Does a stack of five dielectric layers reflect at every angle up to 60°?

An infinite stack of period 1 has thicknesses d = 0.45, 0.05, 0.2, 0.25 and 0.05 and permittivities ε = 2, 16, 10, 4 and 5. Let ν be the period over the vacuum wavelength, and λ = (2πν)². Light that has angle θ in vacuum obeys −(p u′)′ = λ w u, with p = 1 and w = ε − sin²θ for TE waves, or p = 1/ε and w = 1 − sin²θ/ε for TM waves. The first gap runs from ν₁ to ν₂. Is any frequency in it for both polarizations and all θ ≤ 60°?

Bounds are rounded outwards (lower ones down, upper ones up). Percentages come from the printed numbers.

As θ grows w falls, so by min–max every edge rises, and only ν₂ at 0° and ν₁ at 60° matter. At 0° the two polarizations have the same bands, so start there with TE. The edges are the two lowest antiperiodic eigenvalues λⱼ = 1/xⱼ, and by Hadamard's theorem the period's transfer matrix has (2 + tr T)/4 = Π(1 − λxⱼ). A layer with r = d/p, m = wd and φ² = λrm multiplies (u, pu′) by [[cos φ, r sin φ/φ], [−λm sin φ/φ, cos φ]]. The running product T is a power series with exact rational coefficients, shown here cut short and rounded:

through layer | r | m | T₁₁ | T₁₂ | T₂₁ | T₂₂
1 | 0.45 | 0.9 | 1 − 0.2025λ + 0.0068344λ² | 0.45 − 0.030375λ | −0.9λ + 0.06075λ² | 1 − 0.2025λ + 0.0068344λ²
2 | 0.05 | 0.8 | 1 − 0.2675λ + 0.014289λ² | 0.5 − 0.049833λ | −1.7λ + 0.24608λ² | 1 − 0.5825λ + 0.037651λ²
3 | 0.2 | 2 | 1 − 0.8075λ + 0.14634λ² | 0.7 − 0.27967λ | −3.7λ + 1.2544λ² | 1 − 1.7825λ + 0.32715λ²
4 | 0.25 | 1 | 1 − 1.8575λ + 0.60203λ² | 0.95 − 0.82321λ | −4.7λ + 2.5661λ² | 1 − 2.6075λ + 0.86140λ²
5 | 0.05 | 0.25 | 1 − 2.0988λ + 0.74244λ² | 1 − 0.959625λ | −4.95λ + 3.0604λ² | 1 − 2.8513λ + 1.0840λ²

The full, unrounded product has
(2 + tr T)/4 ≈ 1 − 1.2375 λ + 0.4566092 λ² − 0.06662490 λ³ + 0.005186511 λ⁴ − 0.0002506368 λ⁵ + …

The xⱼ are the Green's operator's eigenvalues, all positive, and Newton's identities give its traces sₙ = Σ xⱼⁿ:
s₁ = Σr Σm/4 = 1×4.95/4 = 1.2375
s₂ ≈ 1.2375 s₁ − 0.4566092 × 2 ≈ 0.6181879
s₃ ≈ 1.2375 s₂ − 0.4566092 s₁ + 0.06662490 × 3 ≈ 0.3998283
s₄ ≈ 1.2375 s₃ − 0.4566092 s₂ + 0.06662490 s₁ − 0.005186511 × 4 ≈ 0.2742195
s₅ ≈ 1.2375 s₄ − 0.4566092 s₃ + 0.06662490 s₂ − 0.005186511 s₁ + 0.0002506368 × 5 ≈ 0.1928029

Since x₁ ≤ s₁, ν₁ ≥ 0.143 (Lyapunov, Krein). The ratio sₙ/sₙ₋₁ bounds x₁ from below, being a weighted mean of the xⱼ. Likewise the roots of (s₃ − xs₂)(s₅ − xs₄) = (s₄ − xs₃)² are Ritz values, and bound x₁ and x₂ from below. From these s₂ to s₅, x² − 0.988733x + 0.195901 ≈ 0, so x₁ ≥ 0.71458 and x₂ ≥ 0.274. Each leaves less of s₅ for the other: x₁⁵ + x₂⁵ ≤ s₅, with x₂ ≤ x₁, gives x₁ ≤ 0.71834 and x₂ ≤ 0.366. The exact traces confirm all four. Without rounding, in terms of ν = 1/(2π√x), and ending at other traces, against a true gap of about 0.096674 (uncertified, from the roots of 2 + tr T):

last trace | ν₁ | ν₂ | share of the gap proved
1 | ≥ 0.143 | ≥ 0.202 | none
2 | [0.179, 0.226] | ≥ 0.213 | none
3 | [0.185, 0.198] | ≥ 0.223 | 25.9%
4 | [0.1871, 0.1910] | [0.237, 0.454] | 47.6%
5 | [0.18778, 0.18828] | [0.263, 0.304] | 77.3%
6 | [0.187914, 0.187953] | [0.2794, 0.2875] | 94.6%
7 | [0.1879256, 0.1879284] | [0.2836, 0.2851] | 99.0%
8 | [0.1879264, 0.1879267] | [0.28444, 0.28468] | 99.8%
9 | [0.1879265, 0.1879266] | [0.284574, 0.284613] | 99.97%

For TM at 60°:

through layer | r | m | T₁₁ | T₁₂ | T₂₁ | T₂₂
1 | 0.9 | 0.28125 | 1 − 0.12656λ + 0.0026697λ² | 0.9 − 0.037969λ | −0.28125λ + 0.011865λ² | 1 − 0.12656λ + 0.0026697λ²
2 | 0.8 | 61/1280 | 1 − 0.370625λ + 0.016065λ² | 1.7 − 0.16146λ | −0.32891λ + 0.023561λ² | 1 − 0.18852λ + 0.0072248λ²
3 | 2 | 0.185 | 1 − 1.2134λ + 0.17802λ² | 3.7 − 0.97632λ | −0.51391λ + 0.16438λ² | 1 − 0.68802λ + 0.097068λ²
4 | 1 | 0.203125 | 1 − 1.8289λ + 0.48476λ² | 4.7 − 2.0740λ | −0.71703λ + 0.46993λ² | 1 − 1.5411λ + 0.39242λ²
5 | 0.25 | 0.0425 | 1 − 2.0135λ + 0.61228λ² | 4.95 − 2.4847λ | −0.75953λ + 0.55155λ² | 1 − 1.7462λ + 0.48911λ²

The full, unrounded product has
(2 + tr T)/4 ≈ 1 − 0.939920 λ + 0.275349 λ² − 0.0320431 λ³ + 0.00199050 λ⁴ − 7.67885×10⁻⁵ λ⁵ + …

s₁ = Σr Σm/4 = 4.95×0.75953125/4 = 0.939919921875
s₂ ≈ 0.939920 s₁ − 0.275349 × 2 ≈ 0.332752
s₃ ≈ 0.939920 s₂ − 0.275349 s₁ + 0.0320431 × 3 ≈ 0.150084
s₄ ≈ 0.939920 s₃ − 0.275349 s₂ + 0.0320431 s₁ − 0.00199050 × 4 ≈ 0.0716000
s₅ ≈ 0.939920 s₄ − 0.275349 s₃ + 0.0320431 s₂ − 0.00199050 s₁ + 7.67885×10⁻⁵ × 5 ≈ 0.0351482

From these s₂ to s₅, x² − 0.73057x + 0.11434 ≈ 0, so x₁ ≥ 0.50346 and x₂ ≥ 0.227. Then x₁ ≤ 0.51013 and x₂ ≤ 0.309. The exact traces confirm all four. Without rounding, in terms of ν = 1/(2π√x), and ending at other traces, against a true gap of about 0.08504:

last trace | ν₁ | ν₂ | share of the gap proved
1 | ≥ 0.164 | ≥ 0.232 | none
2 | [0.209, 0.268] | ≥ 0.249 | none
3 | [0.218, 0.237] | ≥ 0.255 | 21.2%
4 | [0.2213, 0.2290] | [0.264, 0.535] | 41.2%
5 | [0.2228, 0.2244] | [0.286, 0.334] | 72.4%
6 | [0.22326, 0.22341] | [0.3030, 0.3120] | 93.6%
7 | [0.223312, 0.223324] | [0.3074, 0.3089] | 98.9%
8 | [0.2233159, 0.2233170] | [0.30820, 0.30844] | 99.8%
9 | [0.2233162, 0.2233164] | [0.308331, 0.308369] | 99.97%

So ν₁ at 60° lies in [0.2233162, 0.2233164] for TM, and nine traces likewise put it in [0.19844, 0.19845] for TE, against [0.284574, 0.284613] for ν₂ at 0°. Hence 0.2233164 < ν < 0.284574 is in the gap throughout, which is 63% of the gap proved at 0°.